Temple's bound with a proved gap for a 12-site piece of the triangular lattice in the Hubbard model

The sites, with one orbital each, lie on a triangular grid:

 1   2   3   4   5
   6   7   8   9  10
                11  12

The 21 nearest-neighbour bonds are 1–2–3–4–5, 6–7–…–12, 1–6, 2–6, 2–7, 3–7, 3–8, 4–8, 4–9, 5–9, 5–10, 9–11 and 10–12. The Hamiltonian is H = −t Σ hᵢⱼ + U Σ nᵢ↑nᵢ↓, where hᵢⱼ = Σσ (c†ᵢσ cⱼσ + h.c.) hops along a bond. Here t = −1 and U = 2, so energies are in units of |t|.

With five electrons and total spin 1/2, this finite lattice model has 8,580 multiplets, with energies E₀ ≤ E₁ ≤ …. We bound E₀ from both sides, using only products of the Hamiltonian with vectors.

Bounds are rounded outwards: lower ones (including Temple's ρ) down, and upper ones (the mean energies) up. Differences and percentages come from the printed numbers.

Temple's inequality says that a state with mean energy m and variance σ² gives E₀ ≥ m − σ²/(ρ − m), provided that m < ρ ≤ E₁. It follows from ⟨(H − E₀)(H − ρ)⟩ ≥ 0. A Ritz value for E₁ is an upper bound, so it can't serve as ρ. But the repulsion is positive, so no level Eⱼ falls as U grows, and at U = 0 all are known. The one-electron levels are −2.1202, −2.0313, −1.5761, −1.5063, −1, −0.6984, −0.2533, −0.1727, 0.7783, 1.8307, 2.9811 and 3.7682. Listing their occupations from the lowest up, the free doublets begin:

level | occupations | energy
E₀ | 221 | −9.8791
E₁ | 2201 | −9.8093
E₂ | 212 | −9.4239
E₃–E₄ | 2111 | −9.3541
E₅ | 122 | −9.3350
E₆ | 22001 | −9.3030
E₇ | 2102 | −9.2843
E₈–E₉ | 1211 | −9.2652
E₁₀ | 1202 | −9.1954
E₁₁ | 220001 | −9.0014
E₁₂ | 2021 | −8.8989
E₁₃–E₁₄ | 21101 | −8.8478
E₁₅ | 2012 | −8.8291
E₁₆–E₁₇ | 1121 | −8.8100
E₁₈–E₁₉ | 21011 | −8.7780
E₂₀–E₂₁ | 12101 | −8.7589
E₂₂–E₂₃ | 1112 | −8.7402
E₂₄ | 0221 | −8.7211
E₂₅–E₂₆ | 12011 | −8.6891
E₂₇ | 0212 | −8.6513
E₂₈ | 2200001 | −8.5563
E₂₉–E₃₀ | 211001 | −8.5462
E₃₁–E₃₂ | 210101 | −8.4764

The free E₁ gives ρ = −9.810, but at U = 2 the best trial state has m = −9.096811, which is above it. So start from E₃₁ ≥ −8.477 and raise U in steps, with the start and the steps planned from the numerical low spectrum up to the final U. Eⱼ ≥ x means that at most j levels lie below x, so finding i of them in a window under x leaves at most j − i below the window, there and at all larger U. Residuals verify each value to 10⁻⁴ (1.5 s in all, without the planning).

U | known | eigenvalues found below that | conclusion
0.1 | E₃₁ ≥ −8.477 | −8.4899, −8.4952, −8.4989 | E₂₈ ≥ −8.499
0.25 | E₂₈ ≥ −8.499 | −8.5108, −8.5472, −8.5569, −8.5868, −8.5966, −8.6057, −8.6208, −8.6294, −8.6354, −8.6494, −8.6745, −8.6792, −8.6968, −8.7087, −8.7132, −8.76592 | E₁₂ ≥ −8.767
0.4 | E₁₂ ≥ −8.767 | −8.7932 | E₁₁ ≥ −8.794
0.75 | E₁₁ ≥ −8.794 | −8.8027, −8.8600, −8.8810, −8.8959, −8.9323, −8.9764, −8.9962, −9.0312 | E₃ ≥ −9.032
0.9 | E₃ ≥ −9.032 | −9.0421 | E₂ ≥ −9.043
1.9 | E₂ ≥ −9.043 | −9.0510 | E₁ ≥ −9.052

So ρ = −9.052 is valid at U = 2, whereas such a chain from E₂₇ or E₂₈ is estimated to end near −9.12 or −9.09. The trial states are Lanczos vectors grown from the free ground doublet, which has Σ⟨nᵢ↑nᵢ↓⟩ = 0.0082 + 0.0209 + 0.0552 + 0.0839 + 0.0507 + 0.0160 + 0.0930 + 0.0778 + 0.1161 + 0.0265 + 0.0207 + 0.0037 = 0.5727, and so m ≈ −9.8791 + 2×0.5727. The tridiagonal matrix begins with −8.73, −2.70, −1.08, 0.81, 3.19 on its diagonal and 1.23, 3.30, 4.31, 5.43 beside it. Lehmann's bound is Temple's for the vector of the same Krylov space that makes it highest. Widths are shares of the 0.363 that m gains in all.

Lanczos steps | m ≥ E₀ | σ² | ρ − m | Temple | width | Lehmann | width
0 | −8.734 | 1.52 | −0.318 | no bound | – | no bound | –
1 | −8.976 | 0.406 | −0.076 | no bound | – | no bound | –
2 | −9.040 | 0.184 | −0.012 | no bound | – | no bound | –
3 | −9.0664 | 0.109 | 0.0144 | −16.7 | 2103% | −14.6 | 1524%
4 | −9.0798 | 0.0566 | 0.0278 | −11.12 | 562% | −10.28 | 331%
6 | −9.091 | 0.0159 | 0.039 | −9.50 | 113% | −9.31 | 60%
8 | −9.0950 | 0.00457 | 0.0430 | −9.21 | 32% | −9.147 | 14%
10 | −9.096 | 0.00195 | 0.044 | −9.141 | 12% | −9.114 | 5.0%
12 | −9.0964 | 0.00101 | 0.0444 | −9.120 | 6.5% | −9.1037 | 2.0%
15 | −9.0967 | 0.000266 | 0.0447 | −9.1027 | 1.7% | −9.0987 | 0.55%
20 | −9.096798 | 0.0000392 | 0.044798 | −9.09768 | 0.24% | −9.09708 | 0.078%
25 | −9.096811 | 0.0000068 | 0.044811 | −9.09697 | 0.044% | −9.096850 | 0.011%

Taking E₀ ≈ −9.096811, after eight steps the upper bound is off by 0.0018 and Temple's by 0.11. The inequality allows the admixed states to sit at ρ, 0.0448 above E₀, while their typical excitation energy σ²/(m − E₀) is 0.00457/0.0018 ≈ 2.5. The numerical E₁ ≈ −9.025 in place of ρ would narrow Temple's last bracket by a factor of 1.60. Temple's last bound is −9.09697, and Lehmann's best gives −9.096850 ≤ E₀ ≤ −9.096811. This doublet is nondegenerate, with the next at least 0.044811 higher.